Density-matrix conditions for a seven-site cluster with nine bonds in the attractive Hubbard model

The seven sites have one orbital each, and the nine bonds are 1–2–3–4, 1–3, 1–6, 1–7, 2–4, 2–5 and 3–5. The Hamiltonian is H = −Σ tᵢⱼhᵢⱼ + U Σ nᵢ↑nᵢ↓, where hᵢⱼ = Σσ (c†ᵢσ cⱼσ + h.c.) hops along a bond. The hopping tᵢⱼ is 1.5 on 2–3, and 1 on the other bonds, with U = −4.

We bound E₀, the lowest energy of this finite lattice model with nine electrons and any spin, by minimizing ⟨H⟩ under conditions that every two-electron density matrix obeys. The dual solutions are verified in interval arithmetic.

Bounds are rounded outwards (lower ones down, upper ones up). Gaps, gains and their percentages come from the printed numbers.

The one-electron levels are −3.393, −1.172, 0 (twice), 0.953, 1.500 and 2.112, so nine free electrons leave an open shell, with one in the orbital at 0.953. The best determinant found gives E₀ ≤ −21.295 and a Lanczos vector of spin 1/2 over 735 determinants gives E₀ ≤ −21.728, a correlation energy of 0.433.

Averaged over spin rotations and the eight permutations of the sites that preserve H, the one- and two-electron density matrices have 191 distinct entries, which fix ⟨H⟩ and are tied by ⟨Σnᵢ⟩ = 9 and ⟨c†c(Σnᵢ − 9)⟩ = 0. Condition D asks for ⟨A†A⟩ ≥ 0 for every combination A of products cc, which gives blocks of 28 singlet and 21 triplet pairs. Alone, it lets all 36 electron pairs take the ground state of two electrons with the one-body terms divided by 8. That energy is at least −4.0734 for a singlet and −0.5706 for a triplet, so E₀ ≥ 36×(−4.0734) = −146.6424. This puts 4.60 electrons in one orbital.

Q does the same for c†c†, and G for c†c less a constant, with 49 charge and 49 spin operators. T1 and T2 ask for ⟨A†A + AA†⟩ ≥ 0 with A made of ccc or of c†cc, in which three-electron terms cancel; T2 has 343 spin-½ and 147 spin-3/2 operators. Symmetry splits the blocks further.

conditions | largest block | seconds | E₀ ≥ | gap/correlation energy
DQ | 13 | 0.08 | −49.577 | 6432%
DG | 19 | 0.1 | −22.852 | 260%
DQG | 19 | 0.2 | −22.543 | 188%
DQG + T1 | 32 | 0.3 | −22.455 | 168%
DQG + T2 terms within a bond | 25 | 0.2 | −22.540 | 188%
DQG + T2 terms on any two sites | 49 | 0.3 | −22.481 | 174%
DQG + T1 + T2 | 100 | 1.4 | −22.347 | 143%
DQG at Sᶻ = ½, without the spin average | 37 | 0.6 | −21.824 | 22%

The optima found violate the missing conditions by these lowest eigenvalues, for A with a unit vector of coefficients over distinct products of spin orbitals.

optimum | Q (singlet, triplet) | G (charge, spin) | T1 (spin ½, 3/2) | T2 (spin ½, 3/2)
D | −2.8, −2.8 | −13, −16 | −3.1, −3.1 | −16, −16
DQ | imposed | −1.5, −1.5 | −0.45, −0.43 | −1.5, −1.6
DG | −0.14, −0.050 | imposed | −0.13, −0.055 | −0.17, −0.12
DQG | imposed | imposed | −0.044, −0.047 | −0.063, −0.053
DQG + T1 | imposed | imposed | imposed | −0.026, −0.036

A most violated T2 operator at the DQG optimum has 4%, 50% and 46% of its weight on one, two and three sites. Of the 0.196 that T1 and T2 gain together, T1 alone brings 45% and T2 within bonds 2%. Taking one block out of DQG lowers its unrounded bound by 26.574 for G's spin block, 0.084 for Q's singlets, 0.037 for D's singlets, 0.033 for Q's triplets, 0.016 for D's triplets and 0.012 for G's charge block. Some of the uncertified optimal moments compare with the symmetry-averaged trial state's as follows.

moment | DQ | DQG | all five | trial state
⟨n₁⟩ | 1.224 | 1.010 | 1.083 | 0.909
⟨n₂⟩ | 1.219 | 0.730 | 0.769 | 0.608
⟨n₄⟩ | 1.275 | 1.539 | 1.541 | 1.663
⟨n₆⟩ | 1.394 | 1.726 | 1.648 | 1.775
⟨n₁↑n₁↓⟩ | 1.723 | 0.393 | 0.437 | 0.263
⟨n₂↑n₂↓⟩ | 1.718 | 0.245 | 0.267 | 0.137
⟨n₄↑n₄↓⟩ | 1.700 | 0.717 | 0.718 | 0.720
⟨n₆↑n₆↓⟩ | 1.589 | 0.824 | 0.790 | 0.811
⟨h₁₂⟩ | 0.235 | 0.685 | 0.624 | 0.723
⟨h₁₆⟩ | 0.298 | 0.713 | 0.684 | 0.832
⟨h₂₃⟩ | 0.368 | 1.085 | 1.058 | 1.143
⟨h₂₄⟩ | 0.253 | 0.562 | 0.548 | 0.627
⟨S₁·S₂⟩ | −0.016 | −0.034 | −0.030 | −0.030
⟨S₁·S₆⟩ | −0.024 | −0.041 | −0.039 | −0.039
⟨S₂·S₃⟩ | −0.041 | −0.075 | −0.078 | −0.085
⟨S₂·S₄⟩ | −0.019 | −0.029 | −0.029 | −0.024
natural occupation 4 | 1.300 | 1.758 | 1.746 | 1.947
natural occupation 5 | 1.137 | 1.148 | 1.145 | 1.042
natural occupation 6 | 1.035 | 0.231 | 0.330 | 0.097

As U varies, the first three rungs give these lower bounds.

U | best determinant | trial spin | E₀ ≤ | DQ | DG | DQG | last gap/correlation energy
−4 | −21.295 | 1/2 | −21.728 | −49.577 | −22.852 | −22.543 | 188%
1 | −5.058 | 1/2 | −5.108 | −5.226 | −5.213 | −5.124 | 32%
2 | −2.041 | 1/2 | −2.400 | −2.775 | −2.755 | −2.466 | 18%
4 | 2.880 | 1/2 | 2.245 | 1.538 | 1.144 | 2.087 | 25%
8 | 11.436 | 1/2 | 10.830 | 9.769 | 7.576 | 10.518 | 51%
16 | 27.436 | 1/2 | 27.221 | 25.913 | 18.929 | 26.764 | 213%